Lower bounds from smaller clusters, for charges (+4, −3, −3, +3) of masses (∞, 1.5, 1.5, 1)

Four point charges move in continuous three-dimensional space, with H = Σ pᵢ²/2mᵢ + Σᵢ<ⱼ qᵢqⱼ/rᵢⱼ and ħ = 1. Particles 1 to 4 have charges +4, −3, −3, +3 and masses ∞, 1.5, 1.5, 1. E is the bottom of the spectrum, with identical particles symmetric in space. Labels such as 12 name groups of particles. Bound E by splitting H.

Bounds are rounded outwards (lower ones down, upper ones up). Gaps, and percentages of them, come from the printed numbers.

If H is split into pieces, E is at least the sum of their ground energies. An attraction −g/r with kinetic energy νk²/2, where the momentum k is conjugate to the separation, has the ground energy −g²/(2ν). An isolated pair has ν = 1/mᵢ + 1/mⱼ:
attracting pairs | g | ν | energy alone
12, 13 | 12 | 2/3 | −108
24, 34 | 9 | 5/3 | −24.3

Drop the repulsions (14, 23) and divide each particle's kinetic energy equally among its attractions. Rounded down, the pairs get ν₁₂ = ν₁₃ = 1/3; ν₂₄ = ν₃₄ = 5/6, so E ≥ −½[2 × 144/(1/3) + 2 × 81/(5/6)] = −529.20. Better, particle 2 gives all to 12; 3 gives all to 13; 4 gives 0.5 to 24 and 0.5 to 34. Then ν₁₂ = ν₁₃ = 2/3; ν₂₄ = ν₃₄ = 0.5, and E ≥ −½[2 × 144/(2/3) + 2 × 81/0.5] = −378.00.

Any combination Σcₙpₙ with cⱼ − cᵢ = 1 (and c₁ = 0) is conjugate to the separation of i and j. A semidefinite program picks
k₁₂ = p₂ + 0.018p₃ + 0.193p₄, ν₁₂ = 0.613
k₁₃ = 0.018p₂ + p₃ + 0.193p₄, ν₁₃ = 0.613
k₂₄ = −0.245p₂ + 0.053p₃ + 0.755p₄, ν₂₄ = 0.835
k₃₄ = 0.053p₂ − 0.245p₃ + 0.755p₄, ν₃₄ = 0.835
To three decimals, Σνk² is 0.666p₂² + 0.666p₃² + 0.998p₄² + 0.001p₂·p₃ − 0.001p₂·p₄ − 0.001p₃·p₄, and twice the kinetic energy is 0.667p₂² + 0.667p₃² + p₄². Unrounded, the latter minus the former is positive semidefinite. So E ≥ −½[2 × 144/0.613 + 2 × 81/0.835] ≥ −331.92.

A triple can also keep part of a repulsion. Each takes a positive part of the kinetic form, which fixes its three ν (rounded here, with their shares of the isolated values; the rest of each is spent in triples that lack that pair). Its energy is at least inf (hφ)/φ for its Hamiltonian h and any φ > 0 (Barta). Here log φ is a polynomial of 255 terms in compactified distances, and Bernstein expansions verify the infimum. With optimized shares:
123: potential −8.28/r₁₂ − 8.28/r₁₃ + 8.91/r₂₃, with ν₁₂ = 0.4114 (62%), ν₁₃ = 0.4114 (62%), ν₂₃ = 0.7168 (54%). Its pair 12 alone would have −83.32, and the triple is above −84.557.
124 (and likewise 134): potential −3.72/r₁₂ − 8.73/r₂₄ + 6/r₁₄, with ν₁₂ = 0.2513 (38%), ν₂₄ = 1.0707 (64%), ν₁₄ = 0.4051 (41%). Its pair 24 alone would have −35.59, and the triple is above −35.787.
234: potential −0.27/r₂₄ − 0.27/r₃₄ + 0.09/r₂₃, with ν₂₄ = 0.06548 (3.9%), ν₃₄ = 0.06548 (3.9%), ν₂₃ = 0.00086 (0.065%). Its pair 24 alone would have −0.5567, and the triple is above −1.207.
So E ≥ −84.557 − 2 × 35.787 − 1.207 ≥ −157.34.

From above, 200 correlated Gaussians give E ≤ −147.50, in ball arithmetic. Relative to that energy:
pieces | E ≥ | gap | seconds
pairs, equal shares | −529.20 | 259% | –
pairs, tuned shares | −378.00 | 156% | –
pairs, mixed momenta | −331.92 | 125% | 0.03
triples | −157.34 | 6.7% | 78
Thus −157.34 ≤ E ≤ −147.50, from the row for triples. Triples close 95% of the gap that pairs leave.

The rest is uncertified. The triples' own trial energies add up to −156.17, so up to about 12% of their gap comes from bounding them, and the rest from the splitting. With the repulsions dropped, the best triples would give about −324. In the Gaussian state the repulsion is 46.6 (14) and 65.1 (23), or 61% of the pairs' gap of 184.42. Each triple's mean in that state exceeds its bound. The last column is the loss, relative to |E|, of the best splitting without that triple and its copies.
triple | mean | excess, over all copies | loss without it
123 | −80.675 | 3.882 | 44%
124 (×2) | −32.991 | 5.592 | 52%
234 | −0.849 | 0.358 | under 0.5%

The relaxations' optimal ⟨1/r⟩, beside the Gaussian state's:
pairs | coupling | pairs' optimum | triples' optimum | Gaussians
12, 13 | −12 | 19.6 | 13 | 13.8
14 | +12 | dropped | 3.8 | 3.88
23 | +9 | dropped | 5.1 | 7.23
24, 34 | −9 | 10.8 | 5.3 | 4.15